Certified correlations of a spin-(1, ½, 3/2) Heisenberg strip with three sites, two triangles and two squares per cell

Each cell n ∈ ℤ has spins aₙ, bₙ and cₙ of lengths 1, ½ and 3/2 (ħ = 1), and

H = Σₙ [aₙ·bₙ + aₙ·cₙ − aₙ·aₙ₊₁ − bₙ·cₙ + bₙ·aₙ₊₁ + cₙ·bₙ₊₁].

Bound the mean of O = aₙ·bₙ, averaged over n, in every ground state, and then other correlations.

Bounds, including those on probabilities, are rounded outwards (lower ones down, upper ones up). Widths and probabilities come from the printed bounds.

The spectrum of O runs from −1 to 0.5. A matrix-product state of bond dimension χ = 48 has energy at most U = −4.6298 per cell. A ground state of H is a trial state for H + tΣₙO, so if that operator's energy is at least L(t), then t⟨O⟩ ≥ L(t) − U.

For t = −2, that operator is the sum of the translates of

K = −a₂·b₂ + a₂·c₂ − a₂·a₃ − b₂·c₂ + b₂·a₃ + c₁·b₂.

The lowest sectors of K begin at −4.781 for total spin ½, −5.251 for 3/2 and −4.556 for 5/2. So ⟨O⟩ ≤ (−5.251 + 4.6298)/(−2) ≤ 0.311.

Averaged over translations, any state's density matrix on the consecutive sites a₁, b₁, c₁, a₂, b₂, c₂, a₃, b₃ (written a₁…b₃) has equal marginals on its first and last five spins. Minimizing the energy over all such matrices, at round values of t picked with hindsight from the optimization below, gives:

t | L(t) | ⟨O⟩
−1 | −4.392 | ≤ −0.237
−0.5 | −4.505 | ≤ −0.249
−0.2 | −4.5992 | ≤ −0.153
0.2 | −4.7595 | ≥ −0.649
0.5 | −4.908 | ≥ −0.557
1 | −5.208 | ≥ −0.579

With t optimized for each side, and shown rounded, the interval closes as follows. Each row rests on separate certificates, which are not printed. Widths are fractions of the operator's spectral range.

best cluster tried of each length, by L(0) | L(0) | best t (lower, upper) | ⟨O⟩ | width | time
c₁…a₃ | −4.876 | 1.343, −1.57 | −0.683 to −0.096 | 39% | 0.08 s
b₁…a₃ | −4.723 | 0.7635, −0.914 | −0.602 to −0.177 | 28% | 0.1 s
a₁…a₃ | −4.699 | 0.72, −0.79 | −0.586 to −0.220 | 24% | 0.5 s
a₁…b₃ | −4.675 | 0.57, −0.619 | −0.554 to −0.253 | 20% | 2 s

Without any U, a₁…b₃ allows −1 to 0.5; with U = −3.617 (χ = 1), −0.982 to 0.247; with U = −4.083 (χ = 2), −0.904 to 0.101; with U = −4.342 (χ = 4), −0.808 to −0.015; with U = −4.588 (χ = 8), −0.615 to −0.197.

The same method bounds other means. The last two columns, from the density matrix that gives L(0) and from the trial state, are uncertified.

operator | spectral range | proved on a₁…b₃ | width | at L(0) | trial state
aₙ·bₙ | 1.5 | −0.554 to −0.253 | 20% | −0.400 | −0.411
aₙ·cₙ | 4 | −2.303 to −1.922 | 9.5% | −2.160 | −2.132
aₙ·aₙ₊₁ | 3 | 0.194 to 0.671 | 16% | 0.431 | 0.421
bₙ·cₙ | 2 | 0.272 to 0.612 | 17% | 0.441 | 0.494
bₙ·aₙ₊₁ | 1.5 | −0.666 to −0.225 | 29% | −0.480 | −0.355
cₙ·bₙ₊₁ | 2 | −0.994 to −0.411 | 29% | −0.761 | −0.817
cₙ·aₙ₊₁ | 4 | −0.761 to 0.051 | 20% | −0.343 | −0.238
(cₙ·aₙ₊₁)² | 5.25 | 2.089 to 2.811 | 14% | 2.412 | 2.349
bₙ·bₙ₊₁ | 1 | −0.104 to 0.118 | 22% | 0.028 | −0.034

These averages over n have consequences, such as the following. The spins aₙ and bₙ add up to ½ with mean probability 50.2 to 70.3%. The spins aₙ and cₙ are entangled for at least some n, as −1.922 < −1.5, the limit for separable states. The spins bₙ and cₙ add up to 1 with mean probability 6.9 to 23.9%. The spins bₙ and aₙ₊₁ add up to ½ with mean probability 48.3 to 77.8%. The signs of ⟨cₙ·aₙ₊₁⟩ and ⟨bₙ·bₙ₊₁⟩ stay open.